Two electrons in a prolate quantum dot

Two electrons in a trap with frequencies 1.8, 1.8 and 1 have the relative Hamiltonian H = p² + ¼[3.24(x² + y²) + z²] + λ/r on ℝ³, in oscillator units, with λ = 9. E₁ ≤ E₂ ≤ … are its triplet levels that are even in z, with angular momentum 1 about that axis.

Bounds, including ρ, are rounded outwards (lower ones down, upper ones up). Gaps come from the printed numbers.

At λ = 0, the levels (i + ½) + 1.8(j + 1), with i even and j = 1, 3, …, begin with 4.1 at (0, 1), 6.1 at (2, 1), 7.7 at (0, 3), 8.1 at (4, 1), 9.7 at (2, 3), 10.1 at (6, 1), 11.3 at (0, 5), 11.7 at (4, 3) and 12.1 at (8, 1). The tangent 9/r ≥ 13.5/2.67 − 4.5r²/2.67³ takes 0.94567 off each squared trap frequency, leaving modes 0.2331 and 1.5147. So E₁ ≥ 8.202 from 5.0562 + 0.5 × 0.2331 + 2 × 1.5147 and E₂ ≥ 8.668 from 5.0562 + 2.5 × 0.2331 + 2 × 1.5147.

Trial functions are rᵏ Y(l, m = 1) exp(−0.325r²), with θ the angle from the z axis and |l| ≤ k ≤ D. H sends rᵏ to [l(l + 1) − k(k + 1)]rᵏ⁻² + λrᵏ⁻¹ + (1.3k + 1.95)rᵏ + (0.3875 − 0.56 cos²θ)rᵏ⁺², and between l = 1, 3 and 5, cos²θ has diagonal 1/5, 7/15, 19/39 and couplings √(8/175) and √(40/693).

Levels rise with λ, and if Eₙ₊₁ ≥ ρ, a state with mean η < ρ and variance σ² proves Eₙ ≥ η − σ²/(ρ − η). So start from E₉ ≥ 12.1, and raise λ while the Ritz value of E₈ (D = 28) stays under that.
λ | Ritz values just below η | η − σ²/(ρ − η) | from here on
0.75 | 8.39, 10.00, 10.36, 11.68 | 11.9569 − (7.0×10⁻¹¹)/(12.1 − 11.9569) | E₈ ≥ 11.956
1.25 | 8.39, 8.58, 10.19, 10.53 | 11.9252 − (5.7×10⁻¹²)/(11.956 − 11.9252) | E₇ ≥ 11.925
5 | 8.25, 9.88, 10.37, 11.56 | 11.8368 − (1.5×10⁻¹⁰)/(11.925 − 11.8368) | E₆ ≥ 11.836
5.75 | 7.38, 8.56, 10.15, 10.72 | 11.8086 − (4.1×10⁻¹¹)/(11.836 − 11.8086) | E₅ ≥ 11.808
8 | 8.41, 9.49, 10.92 | 11.7061 − (3.2×10⁻¹²)/(11.808 − 11.7061) | E₄ ≥ 11.706

At λ = 9, take ρ = 11.706. On the lowest three Ritz vectors, each negative eigenvalue μ of H − ρ against (H − ρ)² gives one of Lehmann's lower bounds ρ + 1/μ, from E₃ down. E₁'s gap is relative to its Coulomb shift 4.73.
D | functions | E₃ | E₂ | E₁ | σ² for E₁ | gap | time
4 | 6 | [9.70, 12.29] | [8.71, 10.47] | ≤ 8.966 | 0.35 | – | 8 ms
6 | 12 | [9.92, 11.71] | [8.82, 10.03] | [−151.75, 8.85] | 0.11 | 3395% | 10 ms
8 | 20 | [10.14, 11.39] | [9.56, 9.92] | [8.813, 8.829] | 0.017 | 0.34% | 10 ms
12 | 42 | [11.211, 11.266] | [9.8988, 9.8999] | [8.826148, 8.826197] | 0.00013 | 0.0010% | 20 ms
16 | 72 | [11.26280, 11.26335] | [9.8996995, 9.8997048] | [8.82618561, 8.82618577] | 4.5×10⁻⁷ | 3.4×10⁻⁶% | 40 ms
24 | 156 | [11.263329922, 11.263329930] | [9.899704213, 9.899704214] | [8.826185743, 8.826185744] | 1.6×10⁻¹² | 2.1×10⁻⁸% | 0.10 s
Neither 6.1 nor 8.668 could have served as Temple's ρ for E₁. E₁'s trial state has weights 0.5985, 0.3427, 0.0536, 0.0048, 0.0003 in l = 1, 3, 5, 7, 9, and under 0.0001 in each other l.